Six particles with a Yukawa potential: the lowest level of each permutation symmetry

Six particles of equal mass move in the three-dimensional continuum at zero total momentum, with H = Σpᵢ²/2m + Σv(rᵢⱼ) over 15 pairs and v(r) = −exp(−0.05r)/r. Units are ħ = m = 1. Functions of their positions are sorted by Young diagrams, from the symmetric [6] to the antisymmetric [1,1,1,1,1,1]. Bound the bottom E of the spectrum for each diagram. Which orderings follow?

Bounds are rounded outwards (lower ones down, upper ones up). Gaps come from the printed numbers.

Pairs. At zero total momentum H is the sum over pairs of ap² + v with a = 2/6 (Hall–Post), so an even pair is above that operator's lowest even level, and an odd pair above its lowest odd one (0 if there is none). These are at least −0.7013 and −0.1415. On average, even pairs outnumber odd ones by the diagram's content, Σ(column − row).
Stars. H is also half the sum, over each choice of a central particle, of the others moving independently around it in ap² + v with a = 1/5 (Lévy-Leblond). They must fill its levels as if each column of the diagram were one kind of fermion. Let Fₙ be the sum of the lowest n states; labels such as 1p count the levels within a partial wave. A column of length n then contributes [(6 − n)Fₙ + nFₙ₋₁]/2. The lowest states are at or above −1.2008 (1s), −0.2654 (2s) and −0.2650 (1p ×3).
diagram | content | even, odd pairs | pairs: E ≥
[6] | 15 | 15, 0 | −10.52
[5,1] | 9 | 12, 3 | −8.85
[4,2] | 5 | 10, 5 | −7.73
[4,1,1] | 3 | 9, 6 | −7.17
[3,3] | 3 | 9, 6 | −7.17
[3,2,1] | 0 | 7.5, 7.5 | −6.33
[3,1,1,1] | −3 | 6, 9 | −5.49
[2,2,2] | −3 | 6, 9 | −5.49
[2,2,1,1] | −5 | 5, 10 | −4.93
[2,1,1,1,1] | −9 | 3, 12 | −3.81
[1,1,1,1,1,1] | −15 | 0, 15 | −2.13
Stars beat pairs for none of these; for [1,1,1,1,1,1] they give 3 F₅ ≥ −6.79.

Upper bounds come from one determinant for each column, a product that has exactly that symmetry because the columns fill nested sets of oscillator orbitals, the lowest being exp(−r²/2s), filled in the order x, y, z, xx, xy, xz, yy, …. With Q quanta, their internal kinetic energy is (Q + 7.5)/2s, and their potential energy is a sum of Talmi integrals Iₖ, the means of v in the densities r²ᵏ exp(−r²/2s). As v is concave in r², any tangent α + λr² lies above it, and that solvable problem bounds E from the same side (envelope theory). The gap to the best lower bound is relative to the size of the lower bound.
diagram | Q | ⟨V⟩ | s | E ≤ | envelope: E ≤ | gap
[6] | 0 | 15I₀ | 0.393 | −8.81 | −4.27 | 16%
[5,1] | 1 | 12I₀ + 3I₁ | 0.581 | −6.61 | −3.17 | 25%
[4,2] | 2 | (39/4)I₀ + (9/2)I₁ + (3/4)I₂ | 0.824 | −5.07 | −2.40 | 34%
[4,1,1] | 2 | 9I₀ + 6I₁ | 0.843 | −4.94 | −2.40 | 31%
[3,3] | 3 | (33/4)I₀ + (9/2)I₁ + (9/4)I₂ | 1.13 | −3.98 | −1.85 | 44%
[3,2,1] | 3 | 7I₀ + 7I₁ + I₂ | 1.17 | −3.79 | −1.85 | 40%
[3,1,1,1] | 3 | 6I₀ + 9I₁ | 1.21 | −3.65 | −1.85 | 34%
[2,2,2] | 4 | 5I₀ + 8I₁ + 2I₂ | 1.62 | −2.89 | −1.43 | 47%
[2,2,1,1] | 4 | (17/4)I₀ + (19/2)I₁ + (5/4)I₂ | 1.66 | −2.79 | −1.43 | 43%
[2,1,1,1,1] | 5 | (23/8)I₀ + (95/8)I₁ − (19/8)I₂ + (21/8)I₃ | 2.17 | −2.23 | −1.12 | 41%
[1,1,1,1,1,1] | 7 | (29/2)I₁ − 5I₂ + (11/2)I₃ | 3.78 | −1.31 | −0.68 | 38%

What follows. The bounds order 28 of the 55 pairs of diagrams, through chains of these steps: [6] is below [4,2], [4,1,1], [3,3], [3,2,1], [3,1,1,1] and [2,2,2]; [5,1] is below [3,2,1], [3,1,1,1], [2,2,2], [2,2,1,1] and [2,1,1,1,1]; [4,2] and [4,1,1] are below [2,2,1,1] and [2,1,1,1,1]; [3,3] is below [2,1,1,1,1]; [3,2,1], [3,1,1,1], [2,2,2], [2,2,1,1] and [2,1,1,1,1] are below [1,1,1,1,1,1].